A Lovász matrix for six Pauli strings on three qubits

Each site has a spin ½ with Pauli matrices X, Y, Z, and a string is a product of these. Enclose the lowest eigenvalue E₀ of
  (a) H = −2X₁X₂ + 2Z₁X₂ − 2Z₁Y₂ + X₁Z₃ + Z₂Z₃ + Y₂Y₃
  (b) H = −X₁X₂ + 2Z₁X₂ − Z₁Y₂ − 2X₁Z₃ + 2Z₂Z₃ + 2Y₂Y₃
  (c) H = −X₁X₂ − Z₁X₂ − 2Z₁Y₂ + 2X₁Z₃ − 2Z₂Z₃ − Y₂Y₃

Bounds are rounded outwards (lower ones down, upper ones up). Percentages come from the rounded numbers as printed.

(a) These terms anticommute:
  X₁X₂ with Z₁X₂, Z₂Z₃, Y₂Y₃
  Z₁X₂ with Z₁Y₂, X₁Z₃, Z₂Z₃, Y₂Y₃
  Z₁Y₂ with X₁Z₃, Z₂Z₃
  X₁Z₃ with Y₂Y₃
On any set of mutually anticommuting strings P, Σ⟨P⟩² ≤ 1, because the operator Σ⟨P⟩P has the mean Σ⟨P⟩² and squares to that same number. These inequalities can be added with weights. The weighted sets
  2 × {Z₁X₂, Z₁Y₂, X₁Z₃}
  1 × {X₁X₂, Z₁X₂, Z₂Z₃}
  1 × {Z₁X₂, Z₁Y₂, Z₂Z₃}
  2 × {X₁X₂, Z₁X₂, Y₂Y₃}
add up to 3⟨X₁X₂⟩² + 6⟨Z₁X₂⟩² + 3⟨Z₁Y₂⟩² + 2⟨X₁Z₃⟩² + 2⟨Z₂Z₃⟩² + 2⟨Y₂Y₃⟩² ≤ 6. By Cauchy–Schwarz, with each squared coupling divided by its coefficient in that sum,
  ⟨H⟩² ≤ 6·(4/3 + 4/6 + 4/3 + 1/2 + 1/2 + 1/2) = 29,
so E₀ ≥ −√29 ≥ −5.3852.

The strings X₁X₂, Z₂Z₃, Z₁Y₂, X₁Z₃, Y₂Y₃ form an odd cycle in which only neighbours anticommute, so such sets need not be optimal. Write H = Σ hₖPₖ, in the order of H's terms. For a real symmetric N ⪰ 0, the operator Σ NₖₗPₖPₗ is a sum of squares, and the entries of anticommuting pairs drop out of it. With Nₖₗ = −5hₖhₗ for commuting pairs, take N =
  [21, 0, −20, 10, −1, −8]
  [0, 0, 0, 0, 0, 0]
  [−20, 0, 21, −8, −1, 10]
  [10, 0, −8, 8, −5, 0]
  [−1, 0, −1, −5, 7, −5]
  [−8, 0, 10, 0, −5, 8]
It is positive semidefinite, since
  xᵀNx = (1/8)(10x₁ − 8x₃ + 8x₄ − 5x₅)² + (1/8)(−8x₁ + 10x₃ − 5x₅ + 8x₆)² + (1/8)(2x₁ + x₅)² + (1/8)(2x₃ + x₅)² + (1/2)x₅².
All cross terms cancel in 5H² + Σ NₖₗPₖPₗ = 5·15 + 65. So H² ≤ 28 and E₀ ≥ −2√7 ≥ −5.2916.

For an upper bound, take the state (unnormalized, with Z = 1 on ↑):
  (4 + 4i)|↑↑↑⟩ + 3|↑↑↓⟩ − 7|↑↓↑⟩ + 2i|↑↓↓⟩ + (−3 + 2i)|↓↑↑⟩ + i|↓↑↓⟩ + (3 + 4i)|↓↓↑⟩ + (1 + i)|↓↓↓⟩ on sites 1, 2 and 3, with ⟨X₁X₂⟩ = 4/5, ⟨X₁Z₃⟩ = −2/5, ⟨Z₁X₂⟩ = −56/135, ⟨Z₁Y₂⟩ = 106/135, ⟨Y₂Y₃⟩ = −16/45, ⟨Z₂Z₃⟩ = −11/45
This gives ⟨H⟩ = −2·(4/5) + 2·(−56/135) − 2·(106/135) − 2/5 − 11/45 − 16/45 = −5.

Hence −5.2916 ≤ E₀ ≤ −5, a gap of 5.8% of the trial energy's depth below the spectrum's mean (at 0). Numerically (uncertified) E₀ ≈ −5.0198, so the lower bound has 93% of the slack.

(b) The weighted sets
  1 × {X₁X₂, Z₁X₂, Z₂Z₃}
  1 × {Z₁X₂, Z₁Y₂, Z₂Z₃}
  2 × {Z₁X₂, X₁Z₃, Y₂Y₃}
add up to ⟨X₁X₂⟩² + 4⟨Z₁X₂⟩² + ⟨Z₁Y₂⟩² + 2⟨X₁Z₃⟩² + 2⟨Z₂Z₃⟩² + 2⟨Y₂Y₃⟩² ≤ 4. By Cauchy–Schwarz,
  ⟨H⟩² ≤ 4·(1 + 4/4 + 1 + 4/2 + 4/2 + 4/2) = 36,
so E₀ ≥ −6.

With Nₖₗ = −4hₖhₗ for commuting pairs, take N =
  [8, 0, −4, −8, −6, 2]
  [0, 0, 0, 0, 0, 0]
  [−4, 0, 8, −2, −6, 8]
  [−8, 0, −2, 15, 16, −11]
  [−6, 0, −6, 16, 20, −16]
  [2, 0, 8, −11, −16, 15]
It is positive semidefinite, since
  xᵀNx = (1/2)(4x₁ − 2x₃ − 4x₄ − 3x₅ + x₆)² + (3/2)(2x₃ − 2x₄ − 3x₅ + 3x₆)² + (x₄ + x₅)² + (x₅ − x₆)².
All cross terms cancel in 4H² + Σ NₖₗPₖPₗ = 4·18 + 66. So H² ≤ 69/2 and E₀ ≥ −√138/2 ≥ −5.8737.

For an upper bound, take the state:
  (1 − i)|↑↑↑⟩ + (1 − 4i)|↑↑↓⟩ + (4 + 3i)|↑↓↑⟩ + i|↑↓↓⟩ + (3 + i)|↓↑↑⟩ + (−5 + 3i)|↓↑↓⟩ + 7|↓↓↑⟩ + i|↓↓↓⟩ on sites 1, 2 and 3, with ⟨X₁X₂⟩ = 42/139, ⟨X₁Z₃⟩ = 92/139, ⟨Z₁X₂⟩ = −54/139, ⟨Z₁Y₂⟩ = 40/139, ⟨Y₂Y₃⟩ = −86/139, ⟨Z₂Z₃⟩ = −111/139
This gives ⟨H⟩ = −42/139 + 2·(−54/139) − 40/139 − 2·(92/139) + 2·(−111/139) + 2·(−86/139) = −768/139 ≤ −5.5251.

Hence −5.8737 ≤ E₀ ≤ −5.5251, a gap of 6.3% of the trial energy's depth below the spectrum's mean (at 0). Numerically E₀ ≈ −5.5503, so the lower bound has 93% of the slack.

(c) The weighted sets
  1 × {Z₁X₂, Z₁Y₂, X₁Z₃}
  1 × {X₁X₂, Z₁X₂, Z₂Z₃}
  1 × {Z₁X₂, Z₁Y₂, Z₂Z₃}
  1 × {Z₁X₂, X₁Z₃, Y₂Y₃}
add up to ⟨X₁X₂⟩² + 4⟨Z₁X₂⟩² + 2⟨Z₁Y₂⟩² + 2⟨X₁Z₃⟩² + 2⟨Z₂Z₃⟩² + ⟨Y₂Y₃⟩² ≤ 4. By Cauchy–Schwarz,
  ⟨H⟩² ≤ 4·(1 + 1/4 + 4/2 + 4/2 + 4/2 + 1) = 33,
so E₀ ≥ −√33 ≥ −5.7446.

With Nₖₗ = −4hₖhₗ for commuting pairs, take N =
  [9, 0, −8, 8, 5, 3]
  [0, 0, 0, 0, 0, 0]
  [−8, 0, 11, −2, 2, −8]
  [8, 0, −2, 17, 16, −5]
  [5, 0, 2, 16, 17, −8]
  [3, 0, −8, −5, −8, 9]
It is positive semidefinite, since
  xᵀNx = (1/9)(9x₁ − 8x₃ + 8x₄ + 5x₅ + 3x₆)² + (1/72)(−16x₃ − 23x₄ − 29x₅ + 24x₆)² + (1/3)x₃² + (1/1464)(61x₄ + 55x₅)² + (29/61)x₅².
All cross terms cancel in 4H² + Σ NₖₗPₖPₗ = 4·15 + 63. So H² ≤ 123/4 and E₀ ≥ −√123/2 ≥ −5.5453.

For an upper bound, take the state:
  (7 + 2i)|↑↑↑⟩ + i|↑↑↓⟩ + (−1 + 2i)|↑↓↑⟩ − 2|↑↓↓⟩ − 7|↓↑↑⟩ + i|↓↑↓⟩ + (2 + 2i)|↓↓↑⟩ + |↓↓↓⟩ on sites 1, 2 and 3, with ⟨X₁X₂⟩ = ⟨Y₂Y₃⟩ = 25/61, ⟨X₁Z₃⟩ = −46/61, ⟨Z₁X₂⟩ = 11/61, ⟨Z₁Y₂⟩ = 33/61, ⟨Z₂Z₃⟩ = 46/61
This gives ⟨H⟩ = −25/61 − 11/61 − 2·(33/61) + 2·(−46/61) − 2·(46/61) − 25/61 = −311/61 ≤ −5.0983.

Hence −5.5453 ≤ E₀ ≤ −5.0983, a gap of 8.8% of the trial energy's depth below the spectrum's mean (at 0). Numerically E₀ ≈ −5.1297, so the lower bound has 93% of the slack.